Choosing operators to bound an observable: 4 electrons in 5 orbitals of [CH₂=CHCH₂···H···CH₂OH]⁺ with H1 1.21 Å from C2 and 1.49 Å from C10

The reacting complex [CH₂=CHCH₂···H···CH₂OH]⁺, with H1 1.21 Å from C2 and 1.49 Å from C10, in a straight line. Bond lengths in Å: C2–H6 1.09. We keep 4 electrons in 5 localized RHF/6-31G orbitals, and freeze the other 36. Filled in the mean field: 1 = σ(C2–H6), 2 = σ(C2–H1–C10). Empty: 3 = σ*(H1–C2), 4 = σ*(H1–C10), 5 = σ*(C2–H6).

Let a_p and b_p remove an up and a down electron from orbital p, and E_pq = a_p†a_q + b_p†b_q. Then H = Σ h_pq E_pq + ½ Σ (pq|rs) (E_pq E_rs − δ_qr E_ps) is defined by these rounded integrals, with h_pq = h_qp and (pq|rs) = (qp|rs) = (rs|pq). Any others are set to zero. That can drop small repulsion integrals, apart from their mean field, which we add to h. With that and the rounding, this H is only a model of the active space. Energies are in millihartree.
h11 = −2270, h22 = −2147, h33 = −1510, h44 = −1128, h55 = −1363, h12 = −118, h13 = 61, h14 = 17, h15 = −132, h23 = 97, h24 = −194, h25 = −39, h34 = 187, h35 = 46, h45 = −13
(11|11) = 692, (11|22) = 350, (11|33) = 456, (11|44) = 211, (11|55) = 638, (22|22) = 580, (22|33) = 545, (22|44) = 410, (22|55) = 341, (33|33) = 622, (33|44) = 326, (33|55) = 447, (44|44) = 564, (44|55) = 206, (55|55) = 640
(12|12) = 13, (13|13) = 29, (14|14) = 4, (15|15) = 158, (23|23) = 130, (24|24) = 86, (25|25) = 11, (34|34) = 24, (35|35) = 25
(11|12) = 15, (11|13) = −9, (11|14) = −25, (11|15) = 2, (11|23) = −88, (11|24) = 59, (11|25) = 25, (11|34) = −14, (11|35) = −7, (22|12) = 19, (22|13) = −30, (22|14) = 9, (22|15) = 69, (22|23) = 62, (22|24) = 79, (22|34) = 52, (22|35) = −14, (22|45) = −3, (33|12) = 20, (33|13) = −21, (33|14) = −3, (33|15) = 113, (33|23) = −25, (33|24) = 102, (33|25) = 2, (33|34) = 26, (33|45) = −6, (44|13) = −14, (44|14) = 19, (44|15) = 25, (44|23) = 71, (44|24) = −71, (44|25) = −3, (44|34) = 36, (44|35) = −8, (44|45) = −2, (55|12) = 9, (55|13) = −4, (55|14) = −23, (55|15) = −22, (55|23) = −88, (55|24) = 57, (55|25) = 20, (55|34) = −14, (55|45) = 2
(12|13) = −17, (12|14) = 3, (12|15) = 12, (12|23) = −7, (12|24) = 10, (12|25) = 10, (12|35) = −13, (12|45) = 2, (13|14) = −5, (13|15) = −8, (13|24) = −6, (13|25) = −13, (13|34) = −4, (13|35) = 23, (13|45) = −3, (14|15) = 2, (14|23) = 7, (14|24) = −5, (14|34) = 3, (14|35) = −4, (15|23) = −35, (15|24) = 18, (15|25) = −5, (15|34) = −5, (15|35) = 4, (15|45) = −9, (23|24) = 3, (23|25) = −6, (23|34) = 46, (23|35) = −6, (24|25) = 2, (24|34) = 15, (24|35) = −3, (25|35) = −14, (25|45) = 3, (34|35) = −4, (35|45) = −4

E₀ is the lowest energy of this finite-basis H for 4 electrons with total spin 0. ⟨H⟩ is linear in the moments γ_pq = ⟨E_pq⟩ and Γ(pq|rs) = ⟨E_pq E_rs⟩ − δ_qr γ_ps, the spin-free one- and two-electron reduced density matrices (RDMs). As H is real, we can take the state to be real, with γ_pq = γ_qp and Γ(pq|rs) = Γ(rs|pq) = Γ(qp|sr). Minimizing ⟨H⟩ over all values of the moments that meet a chosen set of necessary conditions is a semidefinite program, and gives a lower bound (the variational 2-RDM method, or bootstrap).

Our operators are the excitations E_pq, the triplet excitations M_pq = √6 b_p†a_q, the singlet pairs S_pq = b_q a_p + b_p a_q, the triplet pairs T_pq = √6 a_q a_p, the hole pairs S† and T†, and c_p = √2 a_p and c†. The square roots only clear fractions. Averaging a state over all directions of its spin leaves γ and Γ unchanged, so we always do so, for trial states too. Then γ and Γ determine the averages of our operators' products. Normal ordering gives
⟨E_pq†E_rs⟩ = δ_pr γ_qs + Γ(qp|rs)
⟨S_pq†S_rs⟩ = Γ(pr|qs) + Γ(ps|qr)
For holes, add 2δ_pq w_rs + 2δ_rs w_pq − δ_ps w_rq − δ_rq w_ps to each Γ(pq|rs), where w = δ − γ.

The N-representability conditions that we impose are:
- Sum rules, two for the number of electrons and one for the total spin: Σ γ_pp = 4, Σ_r Γ(pq|rr) = 3γ_pq and Σ_r Γ(pr|rq) = 0.
- Box bounds: 0 ≤ γ_pp ≤ 2, 0 ≤ Γ(pp|qq) ≤ 4, and any other γ is within ±1 and Γ within ±2.
- ⟨A†A⟩ ≥ 0 for each single operator A above.
- The square O†O has ⟨O†O⟩ ≥ 0 for every real combination O of the operators in a chosen basis, so that their moment matrix ⟨A†B⟩ is positive semidefinite. It has a block for each type of operator, and the constant 1 counts as type E. Complete blocks give the P (S, T), Q (S†, T†) and G (E, M) conditions.

This H is small enough to diagonalize, so we do that first. To make a trial state, we take the main kets of the exact lowest state, and optimize and round their amplitudes. This trial state, which we don't normalize, gives an upper bound. In its kets, pq creates the singlet pair a_p†b_q† + a_q†b_p†, and pp creates a_p†b_p†.
ψ = 500|11 22⟩ − 45|22 55⟩ − 39|11 33⟩ − 31|11 44⟩ + 9|11 34⟩ + 9|15 23⟩ − 7|22 33⟩ − 6|15 24⟩ + 5|13 25⟩ − 4|11 24⟩ − 4|12 44⟩ − 4|14 23⟩ + 4|33 55⟩ − 3|11 23⟩ − 3|12 55⟩ + 3|22 34⟩ + 3|44 55⟩ + 2|11 35⟩ − 2|12 33⟩ + 2|15 33⟩ − 2|15 44⟩ + 2|22 35⟩
Its energy is U ≈ −6221.391, and its correlation energy, counted from its first ket, is 33. The orbitals hold 1.98, 1.98, 0.01, 0.01 and 0.02 electrons. By the gap we mean U minus the lower bound, and by a gain or loss a rise or fall of the lower bound. We also solve with complete blocks beforehand, and use that bound and E₀ to judge our progress and decide when to stop.

We want to bound X = Γ(13|13) in the lowest state with this number and spin. It is twice the amplitude for moving a pair between orbitals 1 and 3, and is −0.027 in ψ. That lowest state has ⟨H⟩ ≤ U, so we add that to the conditions, and find the least and the greatest X that they allow. We start from 51 operators, and drop 6 that add little to the energy's bound. That gives this basis:
Block E: all but E44 and E45
Block M: all but M11, M44, M53 and M54

We first find the interval that complete blocks allow, so that we can stop if ours gets nearly as narrow. At each step we look for single operators or groups of up to three that would rule out the solution at either end, and shortlist them by cheap estimates that use ψ. We try each candidate by solving for both ends again, and keep the one that narrows the interval most per operator. Those that we show or work through are picked afterwards: the winner, the best for each end and for the energy, and a sample that favours the better ones. We give each with the lowest eigenvalue that its block would have at each end's solution, and with what it would gain for the energy's own lower bound. The ends are rounded outwards, and their rises and falls follow from the rounded ends. Choices are made before rounding, and ties or very near ties are broken arbitrarily. Gains, losses and computed bounds follow from the rounded gaps, so a very small gain or loss shows as zero. Moments, matrix entries, weights and other diagnostics are each rounded from unrounded values, so they can disagree in the last digits, or show as zero when small. Numbers are computed in floating point unless they are called proved. Proved bounds are also rounded outwards, and the proof rounds U up. By the minimizer we mean the optimal moments, taken near their analytic centre if they aren't unique.

Step 1. Now −0.334 ≤ X ≤ 0.206, and the gap is 12.21. We try 12 candidates, and show 7.
The solution with the greatest X has Γ(24|24) = −0.19 (−0.12 in ψ; coefficient 86 in ⟨H⟩, counting every term with this moment), Γ(23|23) = −0.23 (−0.15 in ψ; coefficient 130 in ⟨H⟩), Γ(34|34) = 0.001 (0.010 in ψ; coefficient 24 in ⟨H⟩), Γ(22|22) = 1.96, Γ(33|33) = 0.019 and Γ(44|44) = 0.005. For O = S44 + 0.9 S33 + 0.2 S22,
⟨O†O⟩ = 2Γ(44|44) + 1.62Γ(33|33) + 0.08Γ(22|22) + 3.6Γ(34|34) + 0.8Γ(24|24) + 0.72Γ(23|23) = 0.010 + 0.031 + 0.157 + 0.004 − 0.152 − 0.166 = −0.116, against 0.020 in ψ.
add | eigenvalue at the least X | at the greatest | rise of the least X | fall of the greatest | gain for the energy
M44 | −0.0037 | −0.00086 | 0.001 | 0.001 | 0.04
M54 | −0.023 | −0.013 | 0.002 | 0.001 | 0.07
S11, S33, S55 | −0.13 | −0.038 | 0.050 | 0.017 | 0.92
S11, S44 | −0.044 | −0.0076 | 0.003 | 0.001 | 0.02
S11, S55 | −0.052 | −0.016 | 0.021 | 0.006 | 0.38
S22, S33, S44 | −0.10 | −0.064 | 0.032 | 0.059 | 3.52
S22, S44 | −0.052 | −0.027 | 0.016 | 0.018 | 1.18
We keep S22, S33 and S44.

Step 2. Now −0.302 ≤ X ≤ 0.147, and the gap is 8.69. We try 20 candidates, and show 5.
The solution with the least X has Γ(13|13) = −0.30 (−0.03 in ψ; coefficient 29 in ⟨H⟩) and Γ(11|11) = 1.94 (1.98 in ψ). For A = S11†, B = S33† and C = S55†,
⟨A†A⟩ = 4 − 4γ11 + 2Γ(11|11) = 0.109
⟨A†B⟩ = 2Γ(13|13) = −0.60, ⟨B†B⟩ = 4 − 4γ33 + 2Γ(33|33) = 3.89
⟨A†C⟩ = 2Γ(15|15) = −0.52, ⟨B†C⟩ = 2Γ(35|35) = 0.01, ⟨C†C⟩ = 4 − 4γ55 + 2Γ(55|55) = 3.89
So O = A + 0.2B + 0.13C has ⟨O†O⟩ = −0.044, against 0.14 in ψ.
add | at the least | at the greatest | rise | fall | energy
S11 | −0.091 | −0.021 | 0.091 | 0.031 | 1.93
S11, S55 | −0.22 | −0.053 | 0.108 | 0.035 | 2.80
S34 | −0.0036 | −0.0030 | 0.001 | 0.006 | 0.25
S11†, S22†, S33† | −0.059 | −0.0050 | 0.017 | 0.001 | 0.02
S11†, S33†, S55† | −0.051 | −0.015 | 0.032 | 0.010 | 0.55
We keep S11, which takes a singlet pair from σ(C2–H6).

Step 3. Now −0.211 ≤ X ≤ 0.116, and the gap is 6.76. We try 21 candidates, and show 8.
The solution with the greatest X has Γ(24|44) = 0.0098 (0.001 in ψ; coefficient −142 in ⟨H⟩), Γ(24|24) = −0.160 (−0.12 in ψ; coefficient 86 in ⟨H⟩), Γ(22|22) = 1.96, Γ(22|24) = −0.024, Γ(22|44) = 0.002, Γ(24|42) = 0.002 and Γ(44|44) = 0.014. For O = S24 − S44 − 0.1 S22,
⟨O†O⟩ = [Γ(22|44) + Γ(24|42)] + 2Γ(44|44) + 0.02Γ(22|22) − 4Γ(24|44) − 0.4Γ(22|24) + 0.4Γ(24|24) = 0.004 + 0.028 + 0.039 − 0.039 + 0.010 − 0.064 = −0.022, against 0.010 in ψ.
add | at the least | at the greatest | rise | fall | energy
M11 | −0.013 | −0.010 | 0.013 | 0.014 | 0.88
M44 | −0.028 | −0.020 | 0.013 | 0.014 | 0.88
M53 | −0.015 | −0.0094 | 0.002 | 0.002 | 0.18
S14 | −0.0072 | −0.010 | 0.001 | 0.001 | 0.13
S24 | −0.018 | −0.014 | 0.012 | 0.013 | 0.84
S55 | −0.085 | −0.042 | 0.017 | 0.004 | 0.87
T13, T15, T25 | −0.017 | −0.0084 | 0.006 | 0.004 | 0.29
T14, T24 | −0.0060 | −0.0070 | 0.001 | 0.003 | 0.04
We keep M11, which flips the spin in σ(C2–H6).

Step 4. Now −0.198 ≤ X ≤ 0.102, and the gap is 5.88. We try 20 candidates, and show 8.
The solution with the greatest X has Γ(13|13) = 0.102 (−0.03 in ψ; coefficient 29 in ⟨H⟩), Γ(13|14) = 0.068 (0.01 in ψ; coefficient −10 in ⟨H⟩), Γ(33|34) = −0.0056 (−0.0030 in ψ; coefficient 52 in ⟨H⟩), Γ(11|11) = 1.96, Γ(33|33) = 0.022, Γ(33|44) = 0.0086 and Γ(34|43) = −0.0016. For O = S34 + 0.5 S33 − 0.06 S11,
⟨O†O⟩ = [Γ(33|44) + Γ(34|43)] + 0.5Γ(33|33) + 0.0072Γ(11|11) + 2Γ(33|34) − 0.24Γ(13|14) − 0.12Γ(13|13) = 0.0070 + 0.0110 + 0.0141 − 0.0112 − 0.0163 − 0.0122 = −0.0076, against 0.017 in ψ.
add | at the least | at the greatest | rise | fall | energy
M53 | −0.020 | −0.013 | 0.003 | 0.002 | 0.19
S13 | −0.0079 | −0.0016 | 0.001 | 0.000 | 0.08
S14 | −0.0058 | −0.0023 | 0.002 | 0.000 | 0.11
S25 | −0.0010 | −0.00037 | 0.000 | 0.000 | 0.01
S34 | −0.0021 | −0.012 | 0.000 | 0.014 | 0.33
S35 | −0.0054 | −0.0083 | 0.000 | 0.003 | 0.14
S55 | −0.071 | −0.036 | 0.014 | 0.004 | 0.85
S11†, S22†, S55† | 0.012 | −0.010 | 0.000 | 0.001 | 0.03
We keep S55, which takes a singlet pair from σ*(C2–H6).

Step 5. Now −0.184 ≤ X ≤ 0.098, and the gap is 5.03. We try 19 candidates, and show 8.
The solution with the greatest X has Γ(13|14) = 0.065 (0.01 in ψ; coefficient −10 in ⟨H⟩), Γ(35|45) = 0.0022 (−0.0012 in ψ; coefficient −8 in ⟨H⟩), Γ(11|11) = 1.96, Γ(15|15) = −0.187, Γ(33|44) = 0.008, Γ(34|43) = −0.001 and Γ(55|55) = 0.020. For O = S34 − 0.9 S55 − 0.1 S11,
⟨O†O⟩ = [Γ(33|44) + Γ(34|43)] + 1.62Γ(55|55) + 0.02Γ(11|11) − 3.6Γ(35|45) − 0.4Γ(13|14) + 0.36Γ(15|15) = 0.007 + 0.032 + 0.039 − 0.008 − 0.026 − 0.067 = −0.023, against 0.0027 in ψ.
add | at the least | at the greatest | rise | fall | energy
M53 | −0.024 | −0.0091 | 0.003 | 0.002 | 0.07
S12 | −0.0054 | −0.0040 | 0.004 | 0.003 | 0.19
S15 | −0.0058 | −0.0037 | 0.001 | 0.000 | 0.00
S24 | −0.013 | −0.0039 | 0.007 | 0.004 | 0.20
S25 | −0.0012 | −0.00039 | 0.000 | 0.000 | 0.00
S34 | −0.0012 | −0.021 | 0.001 | 0.017 | 0.35
S35 | −0.0027 | −0.010 | 0.001 | 0.003 | 0.04
S45 | −0.0061 | −0.0040 | 0.001 | 0.001 | 0.02
We keep S34, which takes a singlet pair from σ*(H1–C2) and σ*(H1–C10).

Step 6. Now −0.183 ≤ X ≤ 0.081, and the gap is 4.68. We try 19 candidates, and show 5.
The solution with the greatest X has Γ(24|44) = 0.0042 (0.0012 in ψ; coefficient −142 in ⟨H⟩), Γ(24|24) = −0.139 (−0.122 in ψ; coefficient 86 in ⟨H⟩), Γ(22|22) = 1.96, Γ(22|24) = −0.019, Γ(22|44) = 0.0007, Γ(24|42) = 0.0007 and Γ(44|44) = 0.0106. For O = S24 − S44 − 0.06 S22,
⟨O†O⟩ = [Γ(22|44) + Γ(24|42)] + 2Γ(44|44) + 0.0072Γ(22|22) − 4Γ(24|44) − 0.24Γ(22|24) + 0.24Γ(24|24) = 0.0014 + 0.0212 + 0.0141 − 0.0168 + 0.0046 − 0.0334 = −0.0089, against 0.0015 in ψ.
add | at the least | at the greatest | rise | fall | energy
S13 | −0.0058 | −0.0010 | 0.001 | 0.001 | 0.04
S15 | −0.0058 | −0.0035 | 0.001 | 0.000 | 0.02
S24 | −0.013 | −0.0060 | 0.009 | 0.007 | 0.32
S25 | −0.0014 | −0.00016 | 0.000 | 0.000 | 0.00
T15, T23, T24 | −0.013 | −0.0041 | 0.010 | 0.003 | 0.70
We keep S24, which takes a singlet pair from σ(C2–H1–C10) and σ*(H1–C10).

Step 7. Now −0.174 ≤ X ≤ 0.074, and the gap is 4.36. We try 18 candidates, and show 7.
The solution with the greatest X has Γ(24|24) = −0.140 (−0.122 in ψ; coefficient 86 in ⟨H⟩) and Γ(14|24) = 0.042 (0.016 in ψ; coefficient −10 in ⟨H⟩). For A = S44, B = S22 and C = S12,
⟨A†A⟩ = 2Γ(44|44) = 0.0218
⟨A†B⟩ = 2Γ(24|24) = −0.279, ⟨B†B⟩ = 2Γ(22|22) = 3.93
⟨A†C⟩ = 2Γ(14|24) = 0.083, ⟨B†C⟩ = 2Γ(12|22) = 0.01, ⟨C†C⟩ = Γ(11|22) + Γ(12|21) = 1.97
So O = A + 0.07B − 0.04C has ⟨O†O⟩ = −0.0015, against 0.0015 in ψ.
add | at the least | at the greatest | rise | fall | energy
M53 | −0.019 | −0.0069 | 0.002 | 0.002 | 0.08
S12 | −0.0071 | −0.0046 | 0.005 | 0.006 | 0.25
S13 | −0.0024 | −0.00029 | 0.000 | 0.000 | 0.01
S14 | −0.0037 | −0.0020 | 0.002 | 0.001 | 0.11
S35 | −0.0033 | −0.0091 | 0.001 | 0.003 | 0.05
T14, T24 | −0.0048 | −0.0044 | 0.001 | 0.003 | 0.00
T23, T24 | −0.0054 | −0.0028 | 0.004 | 0.003 | 0.19
We keep S12, which takes a singlet pair from σ(C2–H6) and σ(C2–H1–C10).

Step 8. Now −0.169 ≤ X ≤ 0.068, and the gap is 4.11. We try 18 candidates, and show 9.
The solution with the greatest X has Γ(13|54) = 0.008 (0.000 in ψ; coefficient −6 in ⟨H⟩) and Γ(13|13) = 0.07 (−0.03 in ψ; coefficient 29 in ⟨H⟩). For A = E13, B = E45, C = E54 and D = E31,
⟨A†A⟩ = γ33 + Γ(13|31) = 0.0048
⟨A†B⟩ = Γ(13|54) = 0.0084, ⟨B†B⟩ = γ55 + Γ(45|54) = 0.0177
⟨A†C⟩ = Γ(13|45) = −0.0006, ⟨B†C⟩ = Γ(45|45) = 0.0074, ⟨C†C⟩ = γ44 + Γ(45|54) = 0.010
⟨A†D⟩ = Γ(13|13) = 0.068, ⟨B†D⟩ = Γ(13|45) = −0.001, ⟨C†D⟩ = Γ(13|54) = 0.008, ⟨D†D⟩ = γ11 + Γ(13|31) = 1.96
So O = A − 0.6B + 0.4C − 0.04D has ⟨O†O⟩ = −0.0039, against 0.014 in ψ.
add | at the least | at the greatest | rise | fall | energy
E45 | −0.0044 | −0.0052 | 0.002 | 0.001 | 0.14
M53 | −0.019 | −0.0054 | 0.002 | 0.001 | 0.08
M54 | −0.0082 | −0.0041 | 0.001 | 0.000 | 0.03
S14 | −0.0025 | −0.0010 | 0.001 | 0.000 | 0.09
S23 | −0.013 | −0.0017 | 0.003 | 0.001 | 0.13
S35 | −0.0058 | −0.0090 | 0.001 | 0.003 | 0.03
S11†, S22†, S55† | 0.0081 | −0.0046 | 0.000 | 0.000 | 0.00
T13, T15, T23 | −0.0080 | −0.0012 | 0.008 | 0.001 | 0.51
T15, T23 | −0.0058 | −0.000010 | 0.005 | 0.000 | 0.49
We keep S23, which takes a singlet pair from σ(C2–H1–C10) and σ*(H1–C2).

Step 9. Now −0.166 ≤ X ≤ 0.067, and the gap is 3.98. We try 16 candidates, and show 8.
The solution with the least X has Γ(22|22) = 1.952 (1.975 in ψ). For A = S22†, B = S33† and C = S44†,
⟨A†A⟩ = 4 − 4γ22 + 2Γ(22|22) = 0.032
⟨A†B⟩ = 2Γ(23|23) = −0.36, ⟨B†B⟩ = 4 − 4γ33 + 2Γ(33|33) = 3.93
⟨A†C⟩ = 2Γ(24|24) = −0.27, ⟨B†C⟩ = 2Γ(34|34) = 0.03, ⟨C†C⟩ = 4 − 4γ44 + 2Γ(44|44) = 3.97
So O = A + 0.1B + 0.07C has ⟨O†O⟩ = −0.019, against 0.0057 in ψ.
add | at the least | at the greatest | rise | fall | energy
E45 | −0.0031 | −0.0046 | 0.002 | 0.002 | 0.15
S13 | −0.0037 | −0.0015 | 0.001 | 0.002 | 0.12
S15 | −0.0087 | −0.0076 | 0.003 | 0.001 | 0.28
S35 | −0.0034 | −0.0092 | 0.001 | 0.004 | 0.01
S45 | −0.0038 | −0.0026 | 0.001 | 0.001 | 0.03
S11†, S33†, S55† | −0.019 | −0.0031 | 0.009 | 0.002 | 0.17
S22†, S33†, S44† | −0.018 | −0.0060 | 0.005 | 0.003 | 0.18
T13, T15, T34 | −0.0050 | −0.0070 | 0.002 | 0.002 | 0.02
We keep S35, which takes a singlet pair from σ*(H1–C2) and σ*(C2–H6).

Step 10. Now −0.165 ≤ X ≤ 0.063, and the gap is 3.97. We try 15 candidates, and show 9.
The solution with the greatest X has Γ(13|54) = 0.008 (0.000 in ψ; coefficient −6 in ⟨H⟩) and Γ(14|54) = 0.0032 (0.0000 in ψ; coefficient 0 in ⟨H⟩). For A = S15, B = S34 and C = S44,
⟨A†A⟩ = Γ(11|55) + Γ(15|51) = 0.003
⟨A†B⟩ = Γ(13|54) + Γ(14|53) = 0.008, ⟨B†B⟩ = Γ(33|44) + Γ(34|43) = 0.004
⟨A†C⟩ = 2Γ(14|54) = 0.006, ⟨B†C⟩ = 2Γ(34|44) = −0.005, ⟨C†C⟩ = 2Γ(44|44) = 0.02
So O = A − 0.9B − 0.4C has ⟨O†O⟩ = −0.013, against 0.0031 in ψ.
add | at the least | at the greatest | rise | fall | energy
S15 | −0.010 | −0.011 | 0.002 | 0.002 | 0.29
E45 | −0.0041 | −0.0044 | 0.002 | 0.002 | 0.16
M44, M54 | −0.0070 | −0.0041 | 0.000 | 0.001 | 0.03
M53 | −0.014 | −0.00059 | 0.002 | 0.000 | 0.09
S13 | −0.0045 | −0.0018 | 0.001 | 0.003 | 0.17
S45 | −0.0041 | −0.0027 | 0.001 | 0.000 | 0.04
S11†, S33†, S55† | −0.020 | −0.0039 | 0.010 | 0.003 | 0.25
S22†, S33†, S44† | −0.017 | −0.0064 | 0.005 | 0.003 | 0.19
T15, T23, T24 | −0.012 | −0.0012 | 0.008 | 0.000 | 0.63
We keep S15, which takes a singlet pair from σ(C2–H6) and σ*(C2–H6).

Step 11. Now −0.163 ≤ X ≤ 0.061, and the gap is 3.68. We try 14 candidates, and show 9.
The solution with the least X has Γ(22|22) = 1.953 (1.975 in ψ). For A = S22†, B = S33† and C = S44†,
⟨A†A⟩ = 4 − 4γ22 + 2Γ(22|22) = 0.034
⟨A†B⟩ = 2Γ(23|23) = −0.35, ⟨B†B⟩ = 4 − 4γ33 + 2Γ(33|33) = 3.93
⟨A†C⟩ = 2Γ(24|24) = −0.27, ⟨B†C⟩ = 2Γ(34|34) = 0.03, ⟨C†C⟩ = 4 − 4γ44 + 2Γ(44|44) = 3.97
So O = A + 0.1B + 0.07C has ⟨O†O⟩ = −0.015, against 0.0057 in ψ.
add | at the least | at the greatest | rise | fall | energy
E45 | −0.0016 | −0.0022 | 0.002 | 0.002 | 0.15
M53 | −0.010 | −0.00053 | 0.003 | 0.000 | 0.05
S13 | −0.0039 | −0.0023 | 0.003 | 0.003 | 0.14
S14 | −0.0045 | −0.0014 | 0.003 | 0.001 | 0.16
S45 | −0.0054 | −0.0019 | 0.002 | 0.001 | 0.08
S11†, S22†, S55† | 0.0044 | −0.0066 | 0.000 | 0.001 | 0.06
S11†, S33†, S55† | −0.020 | −0.0038 | 0.013 | 0.003 | 0.19
S22†, S33†, S44† | −0.016 | −0.0056 | 0.005 | 0.002 | 0.18
T15, T23 | −0.0050 | −0.00011 | 0.006 | 0.000 | 0.37
We keep S13, which takes a singlet pair from σ(C2–H6) and σ*(H1–C2).

Step 12. Now −0.160 ≤ X ≤ 0.058, and the gap is 3.54. We try 14 candidates, and show 10.
The solution with the least X has Γ(13|13) = −0.16 (−0.03 in ψ; coefficient 29 in ⟨H⟩) and Γ(11|11) = 1.954 (1.979 in ψ). For A = S11†, B = S33† and C = S55†,
⟨A†A⟩ = 4 − 4γ11 + 2Γ(11|11) = 0.038
⟨A†B⟩ = 2Γ(13|13) = −0.32, ⟨B†B⟩ = 4 − 4γ33 + 2Γ(33|33) = 3.93
⟨A†C⟩ = 2Γ(15|15) = −0.36, ⟨B†C⟩ = 2Γ(35|35) = 0.03, ⟨C†C⟩ = 4 − 4γ55 + 2Γ(55|55) = 3.96
So O = A + 0.1B + 0.1C has ⟨O†O⟩ = −0.019, against 0.030 in ψ.
add | at the least | at the greatest | rise | fall | energy
E45 | −0.0016 | −0.0021 | 0.001 | 0.002 | 0.15
M53 | −0.011 | −0.00045 | 0.002 | 0.001 | 0.04
M54 | −0.0058 | −0.00052 | 0.001 | 0.001 | 0.04
S14 | −0.0030 | −0.0017 | 0.001 | 0.001 | 0.09
S25 | −0.0026 | −0.00082 | 0.001 | 0.001 | 0.04
S45 | −0.0058 | −0.0015 | 0.001 | 0.001 | 0.06
S11†, S22†, S55† | 0.0038 | −0.0040 | 0.000 | 0.001 | 0.07
S11†, S33†, S55† | −0.021 | −0.0032 | 0.013 | 0.003 | 0.20
T14, T15, T23 | −0.0054 | −0.00012 | 0.005 | 0.000 | 0.35
T15, T23 | −0.0044 | −0.00011 | 0.004 | 0.000 | 0.33
We keep S11†, S33† and S55†.

Step 13. Now −0.147 ≤ X ≤ 0.055, and the gap is 3.34. We try 23 candidates, and show 10.
The solution with the greatest X has Γ(11|33) = 0.021 (0.027 in ψ) and Γ(11|44) = 0.0152 (0.0177 in ψ). For A = S15, B = S14, C = S23 and D = S13,
⟨A†A⟩ = Γ(11|55) + Γ(15|51) = 0.0021
⟨A†B⟩ = Γ(11|45) + Γ(14|51) = −0.0020, ⟨B†B⟩ = Γ(11|44) + Γ(14|41) = 0.0068
⟨A†C⟩ = Γ(12|53) + Γ(13|52) = −0.0004, ⟨B†C⟩ = Γ(12|43) + Γ(13|42) = −0.0032, ⟨C†C⟩ = Γ(22|33) + Γ(23|32) = 0.0032
⟨A†D⟩ = Γ(11|35) + Γ(13|51) = −0.0020, ⟨B†D⟩ = Γ(11|34) + Γ(13|41) = −0.0040, ⟨C†D⟩ = Γ(12|33) + Γ(13|32) = −0.0002, ⟨D†D⟩ = Γ(11|33) + Γ(13|31) = 0.0088
So O = A + 0.9B + 0.8C + 0.6D has ⟨O†O⟩ = −0.0029, against 0.0071 in ψ.
add | at the least | at the greatest | rise | fall | energy
E45 | −0.0025 | −0.0025 | 0.003 | 0.001 | 0.14
M54 | −0.0052 | −0.00080 | 0.001 | 0.000 | 0.02
S14 | −0.0032 | −0.0022 | 0.002 | 0.000 | 0.09
S12† | −0.000049 | −0.00044 | 0.000 | 0.000 | 0.01
S13† | −0.00015 | −0.000059 | 0.001 | 0.000 | 0.00
S22†, S34†, S44† | −0.033 | −0.012 | 0.011 | 0.006 | 0.74
S22†, S44† | −0.027 | −0.010 | 0.005 | 0.003 | 0.43
S23† | −0.00053 | −0.0032 | 0.001 | 0.000 | 0.06
S34† | −0.0057 | −0.00015 | 0.006 | 0.000 | 0.31
S44† | −0.000027 | −0.00072 | 0.000 | 0.000 | 0.00
We keep S22†, S34† and S44†.

Step 14. Now −0.136 ≤ X ≤ 0.049, and the gap is 2.595. We try 22 candidates, and show 6.
The solution with the least X has Γ(12|53) = 0.009 (0.001 in ψ; coefficient −26 in ⟨H⟩). For A = S23, B = S15 and C = S14,
⟨A†A⟩ = Γ(22|33) + Γ(23|32) = 0.0062
⟨A†B⟩ = Γ(12|53) + Γ(13|52) = 0.0030, ⟨B†B⟩ = Γ(11|55) + Γ(15|51) = 0.0018
⟨A†C⟩ = Γ(12|43) + Γ(13|42) = −0.0068, ⟨B†C⟩ = Γ(11|45) + Γ(14|51) = −0.0008, ⟨C†C⟩ = Γ(11|44) + Γ(14|41) = 0.0079
So O = A − 0.9B + 0.7C has ⟨O†O⟩ = −0.0024, against 0.0049 in ψ.
add | at the least | at the greatest | rise | fall | energy
E45 | −0.0018 | −0.0015 | 0.002 | 0.001 | 0.107
S14 | −0.0028 | −0.0012 | 0.001 | 0.000 | 0.126
S25 | −0.0017 | −0.00079 | 0.001 | 0.000 | 0.063
S13† | −0.00057 | −0.00039 | 0.000 | 0.000 | 0.009
S23†, S24† | −0.0039 | −0.0046 | 0.002 | 0.001 | 0.074
T15, T23 | −0.0094 | −0.00082 | 0.006 | 0.000 | 0.260
We keep E45, which moves an electron from σ*(C2–H6) to σ*(H1–C10).

Step 15. Now −0.134 ≤ X ≤ 0.048, and the gap is 2.488. We try 22 candidates, and show 5.
The solution with the least X has Γ(12|53) = 0.008 (0.001 in ψ; coefficient −26 in ⟨H⟩) and Γ(13|42) = −0.0040 (−0.0011 in ψ; coefficient −12 in ⟨H⟩). For A = S23, B = S15 and C = S14,
⟨A†A⟩ = Γ(22|33) + Γ(23|32) = 0.0063
⟨A†B⟩ = Γ(12|53) + Γ(13|52) = 0.0031, ⟨B†B⟩ = Γ(11|55) + Γ(15|51) = 0.0019
⟨A†C⟩ = Γ(12|43) + Γ(13|42) = −0.0070, ⟨B†C⟩ = Γ(11|45) + Γ(14|51) = 0.0001, ⟨C†C⟩ = Γ(11|44) + Γ(14|41) = 0.0080
So O = A − 0.9B + 0.7C has ⟨O†O⟩ = −0.0037, against 0.0049 in ψ.
add | at the least | at the greatest | rise | fall | energy
M53 | −0.010 | −0.00058 | 0.002 | 0.000 | 0.029
T15, T23 | −0.0073 | −0.0014 | 0.006 | 0.000 | 0.266
S14 | −0.0033 | −0.0012 | 0.002 | 0.001 | 0.097
S13† | −0.00051 | −0.00042 | 0.000 | 0.000 | 0.007
S23† | −0.0033 | −0.0018 | 0.002 | 0.001 | 0.047
We keep T15 and T23.

We have added 22 operators. We stop here to keep the program small. A greedy search for the energy's bound, in which we allow larger groups, would have added E45, M11, S11, S12, S14, S15, S22, S23, S24, S33, S34, S44, S55, S11†, S22†, S33†, S34†, S44†, S55†, T15, T23 and T24 instead.
basis | least X | greatest X | energy's gap
chosen for X | −0.128 | 0.048 | 2.222
chosen for the energy | −0.123 | 0.053 | 2.145
complete | −0.104 | 0.038 | 1.589

For a proof, we bound H + fX from below with our basis, where 1/|f| is about the multiplier of the energy condition at each end. The certificates, rounded to rational numbers and verified in exact arithmetic, prove that in every state with this number and spin:
⟨H⟩ + 67X ≥ −6229.94, so ⟨H⟩ ≤ −6221.39 gives X ≥ −0.128.
⟨H⟩ − 44X ≥ −6223.47, so ⟨H⟩ ≤ −6221.39 gives X ≤ 0.048.
So we have proved −0.128 ≤ X ≤ 0.048 in the lowest state of this H with this number and spin. The exact state from our earlier diagonalization has X ≈ −0.030.